Certifying the spin gap of an 11-site piece of the square lattice in the attractive Hubbard model

The sites, with one orbital each, lie on a square grid:

 1   2
 3   4   5
     6   7   8   9
        10  11

The 13 nearest-neighbour bonds are 1–2, 3–4–5, 6–7–8–9, 10–11, 1–3, 2–4, 4–6, 5–7, 7–10 and 8–11. The Hamiltonian is H = −Σ tᵢⱼhᵢⱼ + U Σ nᵢ↑nᵢ↓, where hᵢⱼ = Σσ (c†ᵢσ cⱼσ + h.c.) hops along a bond. The hopping tᵢⱼ is 0.3 on 4–5 and 4–6, and 1 on the other bonds, with U = −2.

For 10 electrons in this finite lattice model, E(S) is the lowest energy with total spin S. Which spin lies lowest, and by how much?

Bounds are rounded outwards (lower ones down, upper ones up). Gaps and percentages come from the rounded numbers.

The one-electron levels are ±2.396, ±2.010, ±1.019, ±0.602 and 0 (three times), so 10 free electrons leave an open shell, with two in the three orbitals at 0. Lieb's theorem for attraction gives a singlet ground state, but not the size of the gap. The table has the first four of the six possible spins.

S | multiplets | free electrons | E(S) ≤ (Lanczos vector)
0 | 60,984 | −12.05 | −18.200
1 | 98,010 | −12.05 | −17.123
2 | 45,375 | −11.45 | −15.734
3 | 8,470 | −9.83 | −12.920

The trial states suggest Δ = E(1) − E(0) ≈ 1.077, but a positive lower bound on Δ needs a lower bound on E(1) above −18.200. We minimize ⟨H⟩ over moments for which ⟨A†B⟩ is a positive semidefinite matrix, and verify the dual solution in interval arithmetic. The sector enters as ⟨A†Z⟩ = 0 for Z = Σnᵢ − 10 and the total Sᶻ − S and S⁺, which annihilate a multiplet's top state. Moments are averaged over the four permutations of the sites that preserve H. Rung 0 draws A and B from 1, cᵢσ, nᵢ, nᵢ↑nᵢ↓, cᵢ↑cᵢ↓ and the spins Sᵢ, and each later rung adds a family, all together with adjoints, spin-rotated images and i ↔ j.

rung | added | moments | seconds | E(0) ≥ | E(1) ≥ | Δ ≥ | Δ ≤
0 | – | 282 and 515 | 0.3 | −22.054 | −20.054 | −1.854 | 4.931
1 | nᵢ↓cᵢ↑ on the 11 sites | 394 and 739 | 0.5 | −18.829 | −17.975 | 0.225 | 1.706
2 | c†ⱼ↓cᵢ↑cᵢ↓ on the 13 bonds | 804 and 1555 | 2.3 | −18.760 | −17.795 | 0.405 | 1.637
3 | nᵢcⱼ↑ on the 13 bonds | 1455 and 2827 | 9.7 | −18.365 | −17.482 | 0.718 | 1.242
4 | c†ᵢσ cⱼσ′ and cᵢσ cⱼσ′ on the 13 bonds | 1836 and 3897 | 24 | −18.350 | −17.464 | 0.736 | 1.227

Rung 1 is the first to prove Δ > 0, and the last bracket is 46% as wide as the expected gap. For the other spins, rung 0 without the condition on S⁺ gives E(S) ≥ −17.452 for all S ≥ 2. So the ground state is a singlet, and these bounds put every other spin at least 0.736 higher. The differences of each rung's two lower bounds, 0.854, 0.965, 0.883 and 0.886 from rung 1 on, are only estimates. At rung 2, a rotation-invariant mixture with only ⟨S²⟩ ≥ 2 has 804 moments and gives E(1) ≥ −18.760, a loss of 0.965. Keeping Sᶻ = 1 but dropping the condition on S⁺ gives −17.795, with no loss at these digits.

Some uncertified moments at rung 4, beside the symmetry-averaged trial states', are:

moment | S = 0, optimum | S = 0, trial | S = 1, optimum | S = 1, trial
⟨Sᶻ₁⟩ | 0.000 | 0.000 | 0.136 | 0.189
⟨Sᶻ₂⟩ | 0.000 | 0.000 | 0.119 | 0.028
⟨Sᶻ₄⟩ | 0.000 | 0.000 | 0.137 | 0.199
⟨Sᶻ₅⟩ | 0.000 | 0.000 | 0.094 | 0.200
⟨Sᶻ₇⟩ | 0.000 | 0.000 | 0.067 | 0.086
⟨Sᶻ₈⟩ | 0.000 | 0.000 | 0.039 | 0.002
⟨Sᶻ₉⟩ | 0.000 | 0.000 | 0.049 | 0.003
⟨Sᶻ₁₀⟩ | 0.000 | 0.000 | 0.065 | 0.015
⟨h₁₂⟩ | 0.954 | 0.940 | 0.990 | 0.978
⟨h₂₄⟩ | 0.922 | 0.922 | 0.926 | 0.919
⟨h₄₅⟩ | 0.336 | 0.241 | 0.441 | 0.394
⟨h₅₇⟩ | 1.125 | 1.155 | 1.085 | 1.128
⟨h₇₈⟩ | 0.584 | 0.547 | 0.580 | 0.565
⟨h₇,₁₀⟩ | 0.736 | 0.666 | 0.799 | 0.706
⟨h₈₉⟩ | 1.558 | 1.589 | 1.414 | 1.587
⟨h₈,₁₁⟩ | 0.779 | 0.750 | 0.933 | 0.742
electrons per orbital at −1.019 | 1.883 | 1.866 | 1.864 | 1.904
electrons per orbital at −0.602 | 1.827 | 1.847 | 1.599 | 1.865
electrons per orbital at 0.000 | 0.695 | 0.691 | 0.768 | 0.677
electrons per orbital at 0.602 | 0.154 | 0.138 | 0.182 | 0.132

For other values of U the first rungs give these lower bounds on Δ.

U | E(0) ≤ | E(1) ≤ | difference | rung 1 | rung 2
−8 | −43.501 | −37.955 | 5.546 | 3.302 | 3.798
1 | −10.154 | −10.155 | −0.001 | −0.314 | −0.278
2 | −8.690 | −8.655 | 0.035 | −0.773 | −0.709
4 | −6.745 | −6.669 | 0.076 | −1.389 | −1.314
8 | −4.889 | −4.869 | 0.020 | −1.891 | −1.823
16 | −3.633 | −3.648 | −0.015 | −2.116 | −2.059